Weighted clusters for the spin-1/2 Heisenberg model in a field on the square-hexagon-dodecagon lattice, J = (1, 0.4, 1), h = 0.5

Spins 1/2 sit on the infinite square-hexagon-dodecagon lattice (4.6.12). Its 2D cell has twelve sites (A1 to A12), and A10(−1,1) is A10 shifted by (−1,1) cells. Each cell's 18 bonds form three symmetry classes:
class 1, J₁ = 1: A1–A4, A2–A3, A5–A6, A7–A9, A8–A11, A10–A12 (making dimers)
class 2, J₂ = 0.4: A1–A2, A3–A4, A5–A11, A6–A8, A7–A10, A9–A12 (making dimers)
class 3, J₃ = 1: A1–A5, A2–A10(−1,1), A3–A8(0,1), A4–A9, A6–A7, A11–A12(−1,0) (making dimers)
H = Σ J Sᵢ·Sⱼ − h Σ Sᶻᵢ counts each bond once, with h = 0.5 and ħ = 1. Bound the ground-state energy per site, e.

Bounds are rounded outwards (lower ones down, upper ones up). Unless stated otherwise, gaps and percentages come from the printed numbers.

Let c₁, c₂, c₃ be the means of ⟨S·S⟩ over each class and m that of ⟨Sᶻ⟩ over the sites. Then e = 0.5 c₁ + 0.2 c₂ + 0.5 c₃ − 0.5 m. Let each bond take the field (5/24)|J| from each end. One bond splits by its total Sᶻ, with levels −0.75, 0.25, 1/24, 11/24 in classes 1 and 3; −0.3, 0.1, 1/60, 11/60 in class 2. Term by term, e ≥ −0.75 − (1/2) × 0.3 = −0.9000.

Any state bounds e from above. These repeat a unit along the given cell vectors, perhaps with commuting or disjoint gates on top, so that interval arithmetic can evaluate them on the infinite lattice.
optimized unit | repeated by | e ≤
twelve unentangled spins | (1,0) (0,1) | −0.3260
twelve spins with 18 commuting gates exp(−iθSᶻSᶻ), one a bond, in local axes | (1,0) (0,1) | −0.4520
two 12-site clusters | (1,0) (1,−2) | −0.4744
two 12-site clusters joined by four 4-site gates | (1,0) (1,−2) | −0.4789

For Anderson's cluster bound, spread one cell's total couplings, 6 for c₁, 2.4 for c₂, 6 for c₃ and −6 for m, over the matching terms in a cluster, to make an operator W. Averaged over its symmetry copies, ⟨W⟩ = 12e in the ground state, so e ≥ λ/12 for its lowest eigenvalue λ. The weights can be tuned, and other terms added with weights that cancel over equivalent places, since neither changes that average. These are six of 50 clusters tried with tuned weights, each the best trade-off of bound and simplicity in its size range, except III, picked as a weaker contrast:
I, A1 with its three neighbours and two further sites: A1, A4, A5, A2, A9, A6
II, a class-1 bond with its four neighbours and two further sites: A1, A4, A2, A3, A5, A9, A6, A7
III, a square with its four neighbours: A1, A2, A3, A4, A5, A9, A8(0,1), A10(−1,1)
IV, a class-1 bond with two of its four neighbours and six further sites: A1, A4, A5, A9, A6, A7, A11, A12, A8, A10
V, a square with its four neighbours and four further sites: A1, A2, A3, A4, A5, A9, A8(0,1), A10(−1,1), A6, A7, A11(0,1), A12(−1,1)
VI, a class-1 bond with its four neighbours and eight further sites: A1, A4, A2, A3, A5, A9, A6, A7, A8(0,1), A10(−1,1), A11, A12, A11(0,1), A12(−1,1)

The table has certified lower bounds on e, with the number of free weights in brackets. The gap is from a row's best bound to the best trial state's energy, relative to that energy's magnitude, 0.4789.
cluster | sites | bonds by class | equal weights | tuned weights | added pair terms | added three-site terms | gap | seconds
I | 6 | 2+1+2 | −0.5877 | −0.5265 (7) | −0.5244 (19) | −0.5200 (45) | 8.6% | 0.2
II | 8 | 4+2+3 | −0.5363 | −0.5073 (6) | −0.5044 (18) | −0.5010 (48) | 4.6% | 1
III | 8 | 2+2+4 | −0.5470 | −0.5193 (1) | none free | none free | 8.4% | 0.8
IV | 10 | 5+4+3 | −0.5611 | −0.4994 (8) | −0.4974 (32) | −0.4936 (134) | 3.1% | 19
V | 12 | 6+2+6 | −0.5059 | −0.4942 (4) | −0.4912 (14) | −0.4893 (40) | 2.2% | 6
VI | 14 | 6+4+6 | −0.5223 | −0.4921 (13) | −0.4888 (65) | not run | 2.1% | 34
On VI, tuned weights close 70% of the gap from −0.5223 and added pair terms 7.6%.

Number the sites of V from 1 to 12. Each row's terms share its weight evenly.
for | terms | equal weight | mean in a ground state of that W | tuned weight
c₁ | 1–4, 2–3 | 2 | −0.380 | 3.7
c₁ | 5–9, 6–10, 7–11, 8–12 | 4 | −0.528 | 2.3
c₂ | 1–2, 3–4 | 2.4 | −0.400 | 2.4
c₃ | 1–5, 2–8, 3–7, 4–6 | 4 | −0.358 | 5.2
c₃ | 9–10, 11–12 | 2 | −0.403 | 0.8
m | 1, 2, 3, 4 | −2 | 0.000 | −3.2
m | 5, 6, 7, 8 | −2 | 0.000 | −1.7
m | 9, 10, 11, 12 | −2 | 0.000 | −1.1
Equal weights let c₁ be −0.528 on 5–9 but −0.380 on the equivalent 1–4. Tuning gives these two terms the weights 0.58 and 1.9, and both means become −0.427 in a mixture of the tuned W's lowest states. For total Sᶻ = −1, 0, 1, 2, 3, W's lowest levels are −5.2113, −5.9297, −5.9299, −5.7072, −5.0980, and no other sector goes below the least of them. With these rounded weights, interval Cholesky factorization proves W ≥ −5.9299, so e ≥ −0.4942.

That optimum still tells apart operators that the lattice makes equivalent. Added terms equalize the sets (a), (b) and (c) in turn, each the best of up to four tried, using four of the ten further free weights.
set | added terms | mean just before its turn | weight
(a) | SˣSˣ + SʸSʸ on 1–10, 2–11, 3–12, 4–9 | −0.139 | 0.8
(a) | SˣSˣ + SʸSʸ on 5–6, 7–8 | −0.171 | −0.8
(b) | Sᶻ₁Sᶻ₄, Sᶻ₂Sᶻ₃ | −0.133 | −2.8
(b) | Sᶻ₅Sᶻ₉, Sᶻ₇Sᶻ₁₁, Sᶻ₈Sᶻ₁₂, Sᶻ₆Sᶻ₁₀ | −0.125 | 2.8
(c) | Sᶻ₁Sᶻ₆, Sᶻ₂Sᶻ₇, Sᶻ₃Sᶻ₈, Sᶻ₄Sᶻ₅ | 0.050 | −1.4
(c) | Sᶻ₁Sᶻ₉, Sᶻ₂Sᶻ₁₂, Sᶻ₃Sᶻ₁₁, Sᶻ₄Sᶻ₁₀ | 0.052 | 0.3
(c) | Sᶻ₅Sᶻ₁₀, Sᶻ₇Sᶻ₁₂, Sᶻ₈Sᶻ₁₁, Sᶻ₆Sᶻ₉ | 0.058 | 1.1
The eight earlier weights are now 5, 1, 2.4, 5.1, 0.9, −3.1, −1.6, −1.3. With this rounding, W ≥ −5.9123, so e ≥ −0.4927, a gain of 0.0015. With unrounded weights, the three steps bring 55.5%, 18.6% and 25.9% of the gain. The table's −0.4912 comes from a separate certificate, with all 14 free weights tuned to seven decimals.

The best lower bound is the table's entry for VI with added pair terms, whose certificate isn't printed. So −0.4888 ≤ e ≤ −0.4789, which is 0.1529 to 0.1628 below the unentangled state's −0.3260. Diagonalizing 12 sites with periods (1,0) (0,1) gives an uncertified −0.4865.
uncertified mean | optimum of cluster VI | best trial state | difference × coefficient in e
c₁ | −0.4315 | −0.4404 | −0.0045
c₂ | −0.2208 | −0.1534 | 0.0135
c₃ | −0.4222 | −0.4178 | 0.0022
m | 0.0354 | 0.0383 | −0.0015
The last column adds up to 0.0097, which differs from cluster VI's gap of 0.0099 owing to rounding.

Retuning cluster V, without added terms, at other values of h gives these bounds, beside its uncertified means:
h | e ≥ | c₁ | c₂ | c₃ | m
0.1 | −0.4894 | −0.45 | −0.22 | −0.45 | 0.00
0.3 | −0.4903 | −0.44 | −0.23 | −0.44 | 0.01
0.7 | −0.5083 | −0.40 | −0.26 | −0.40 | 0.08
0.9 | −0.5255 | −0.38 | −0.25 | −0.38 | 0.10
1.3 | −0.5859 | −0.33 | −0.18 | −0.33 | 0.17
Used as a trial state at another h, the original ground state has energy e + (−m)(h − 0.5), which can't be below that row's bound. Since e ≤ −0.4789, h = 0.9 gives m ≤ (−0.5255 + 0.4789)/(−0.4) ≤ 0.117 and h = 0.1 gives m ≥ (−0.4894 + 0.4789)/0.4 ≥ −0.027.